Levels of the one-dimensional well (1 + x)/(1 + x²)⁴, from integrals of the potential

On the whole line, H = −d²/dx² − g v(x), with v = (1 + x)/(1 + x²)⁴. Write its levels as −κ², with κ₁ > κ₂ > …. Bound κ₁ for g = 1, 3, 8.2, 15, 30 and 80, using only integrals of v and its derivatives. Relative errors are in brackets.

Bounds are rounded outwards (lower ones down, upper ones up). Percentages come from the printed numbers.

The Faddeev–Zakharov trace identities say that Σκ = I₁ + m₀, Σκ³ = I₃ − 3m₂, Σκ⁵ = I₅ + 5m₄ and Σκ⁷ = I₇ − 7m₆. The I are the Korteweg–de Vries integrals below, and mₙ = −∫₀^∞ kⁿ ln|t(k)| dk/π, where t is the transmission amplitude. Since |t| ≤ 1, the mₙ are moments of a positive measure, and dropping them gives bounds that alternate in direction.

Here v′ = −(−1 + 8x + 7x²)/(1 + x²)⁵ and v″ = 8(−1 − 3x + 9x² + 7x³)/(1 + x²)⁶. Over the whole line, and enclosed in interval arithmetic,
∫v = 5π/16 ≈ 0.9817477
∫v² = 231π/1024 ≈ 0.7086991
∫v³ = 12597π/65536 ≈ 0.6038611
∫v⁴ = 2934455π/16777216 ≈ 0.5494870
∫v′² = 429π/512 ≈ 2.632311
∫vv′² = 260015π/524288 ≈ 1.558039
∫v″² = 10725π/1024 ≈ 32.90389

I₁ = (1/4)∫gv ≈ 0.2454369g
I₃ = (3/16)∫g²v² ≈ 0.1328811g²
I₅ = (5/32)∫(g³v³ − g²v′²/2) ≈ 0.09435330g³ − 0.2056493g²
I₇ = (35/256)∫(g⁴v⁴ − 2g³vv′² + g²v″²/5) ≈ 0.07512518g⁴ − 0.4260263g³ + 0.8997157g²

For g ≤ 8.2 there is exactly one level: I₁ > 0 requires one, a wall at x = 0.2 removes at most one, and a validated node count finds none on either side of it. So κ₁ lies above I₁ and I₅^(1/5) (if I₅ > 0), and below I₃^(1/3) and I₇^(1/7). Cauchy–Schwarz does better: m₂² ≤ m₀m₄ raises the lower bound, and m₄² ≤ m₂m₆ lowers the upper one. Errors are measured from the middle of the node count's interval.
- g = 1: the four integrals are about 0.245437, 0.132881, −0.111296 and 0.548815. So κ₁ is above 0.245 (41%), and below 0.511 (23%) and 0.918 (122%). Cauchy–Schwarz leaves 0.300 (28%) to 0.472 (14%), and node counting gives 0.4140 < κ₁ < 0.4141.
- g = 3: the four integrals are about 0.736311, 1.19593, 0.696695 and 2.67987. So κ₁ is above 0.73 (28%) and 0.930 (8.0%), and below 1.062 (5.0%) and 1.16 (15%). Cauchy–Schwarz leaves 0.973 (3.8%) to 1.027 (1.6%), and node counting gives 1.0112 < κ₁ < 1.0113.
- g = 8.2: the four integrals are about 2.01258, 8.93493, 38.1955 and 165.257. So κ₁ is above 2.012 (2.9%) and 2.0720 (0.053%), and below 2.0751 (0.097%) and 2.0744 (0.063%). Cauchy–Schwarz leaves 2.07219 (0.043%) to 2.07336 (0.013%), and node counting gives 2.073090 < κ₁ < 2.073091.

With any number of levels, κ₁³ ≤ I₃, κ₁⁷ ≤ I₇ and κ₁² ≥ I₅/I₃. If κ₁³ has to exceed I₃/2, then κ₁⁵ + (I₃ − κ₁³)^(5/3) ≥ I₅ is stronger.
- g = 15: the four integrals are about 3.68155, 29.8982, 272.171 and 2567.81. So κ₁ is below 3.104 (1.1%) and 3.06960 (0.025%), and above 3.017 (1.7%) and 3.0662 (0.086%). As I₁ exceeds the best upper bound, there are at least two levels. Node counting gives 3.068835 < κ₁ < 3.068836, and numerically κ ≈ 3.069 and 0.9163, whose cubes make up 99% of I₃.
- g = 30: the four integrals are about 7.36311, 119.593, 2362.45 and 50158.4. So κ₁ is below 4.93 (5.3%) and 4.6933 (0.21%), and above 4.44 (5.2%) and 4.6823 (0.029%). As I₁ exceeds the best upper bound, there are at least two levels. Node counting gives 4.68365 < κ₁ < 4.68366, and numerically κ ≈ 4.684, 2.556 and 0.2952, whose cubes make up 99.9% of I₃.
- g = 80: the four integrals are about 19.6350, 850.439, 46992.7 and 2864760. So κ₁ is below 9.48 (15%) and 8.37 (1.9%), and above 7.43 (9.6%). As I₁ exceeds twice the best upper bound, there are at least three levels. Node counting gives 8.217 < κ₁ < 8.218, and numerically κ ≈ 8.2174, 6.1147, 3.9514 and 1.6983, whose cubes make up 99.96% of I₃.